An electron in a nanocrystal of tetrahedral symmetry with 24 facets

In nm, the crystal is cut out by x + y ≤ 7 and 2x + y + z ≤ 10, with their images under permutations of x, y and z and changes of two signs. Bound the lowest eigenvalue λ of the continuum −∇² with hard walls, and the confinement energy 38.1λ/m meV for an effective mass of m = 0.067 electron masses.

Bounds are rounded outwards (lower ones down, upper ones up). Gaps, percentages and energies in meV come from the printed bounds.

facet | copies | corners | area | distance from (0, 0, 0) | copies×area/distance
x + y = 7 | 12 | (7/2, 7/2, −7/2), (2, 5, −2), (7/2, 7/2, −1/2), (5, 2, −2) | 9√2/2 | 7√2/2 | 108/7
2x + y + z = 10 | 12 | (5, 2, −2), (7/2, 7/2, −1/2), (5/2, 5/2, 5/2), (7/2, −1/2, 7/2), (5, −2, 2) | 8√6 | 5√6/3 | 288/5

The volume is 126 + 320 = 446, and a ball of that volume has a lower level (Faber–Krahn), so λ ≥ 0.4393. A trial state that is constant on scaled copies of the surface gives λ ≤ π²Σ(area/distance)/(3×volume) ≈ π²×73.029/(3×446.00), at most 0.5387.

The section at height z or −z has the area S = 200/3 − 4z²/3 for 0 ≤ z ≤ 1/2, 199/3 + 4z/3 − 8z²/3 for 1/2 ≤ z ≤ 2, 199/3 + 4z/3 − 8z²/3 for 2 ≤ z ≤ 5/2, 33 + 28z − 8z² for 5/2 ≤ z ≤ 7/2 and 180 − 56z + 4z² for 7/2 ≤ z ≤ 5. By Faber–Krahn in the plane it costs at least V = (2.4048255…)²π/S, so the lowest level of −f″ + Vf is a lower bound. With each slab's least V, integrate −f″ + Vf = 0.409f downwards from f(5) = 0:

down to z | largest S | V ≥ | −f′/f
4.75 | 4.250 | 4.27 | 4.32
4.5 | 9.000 | 2.01 | 2.30
4.25 | 14.25 | 1.27 | 1.61
4 | 20.00 | 0.908 | 1.24
3.75 | 26.25 | 0.692 | 1.00
3.5 | 33.00 | 0.550 | 0.829
3.25 | 39.50 | 0.459 | 0.697
3 | 45.00 | 0.403 | 0.592
2.75 | 49.50 | 0.367 | 0.507
2.5 | 53.00 | 0.342 | 0.435
2.25 | 55.83 | 0.325 | 0.373
2 | 58.33 | 0.311 | 0.319
1.75 | 60.50 | 0.300 | 0.270
1.5 | 62.33 | 0.291 | 0.225
1.25 | 63.83 | 0.284 | 0.183
1 | 65.00 | 0.279 | 0.144
0.75 | 65.83 | 0.275 | 0.107
0.5 | 66.33 | 0.273 | 0.071
0.25 | 66.58 | 0.272 | 0.036
0 | 66.67 | 0.272 | 0.0014

With no node and f still growing at the middle, λ ≥ 0.409. Among states even under x ↔ y and x ↔ −y, Liu's Crouzeix–Raviart bound (11208 faces) puts the first two levels above 0.441 and 0.814. Given the second, Lehmann–Goerisch turns each Ritz upper bound into a lower one, here with polynomials on 66 tetrahedra:

degree | functions | lower | upper | gap/upper | time
2 | 78 | 0.457 | 0.492 | 7.1% | 10 ms
3 | 273 | 0.4759 | 0.4775 | 0.34% | 30 ms
4 | 660 | 0.47667 | 0.47704 | 0.078% | 70 ms
6 | 2274 | 0.476870 | 0.476935 | 0.014% | 0.3 s

With 0.476870 ≤ λ ≤ 0.476935, the energy is 271.175 to 271.213 meV, of which Faber–Krahn proves 92% and the slices 86%. The lowest level that is odd under x ↔ y lies in [0.9436, 0.9453], by the same method, so it is 265.3 to 266.4 meV higher.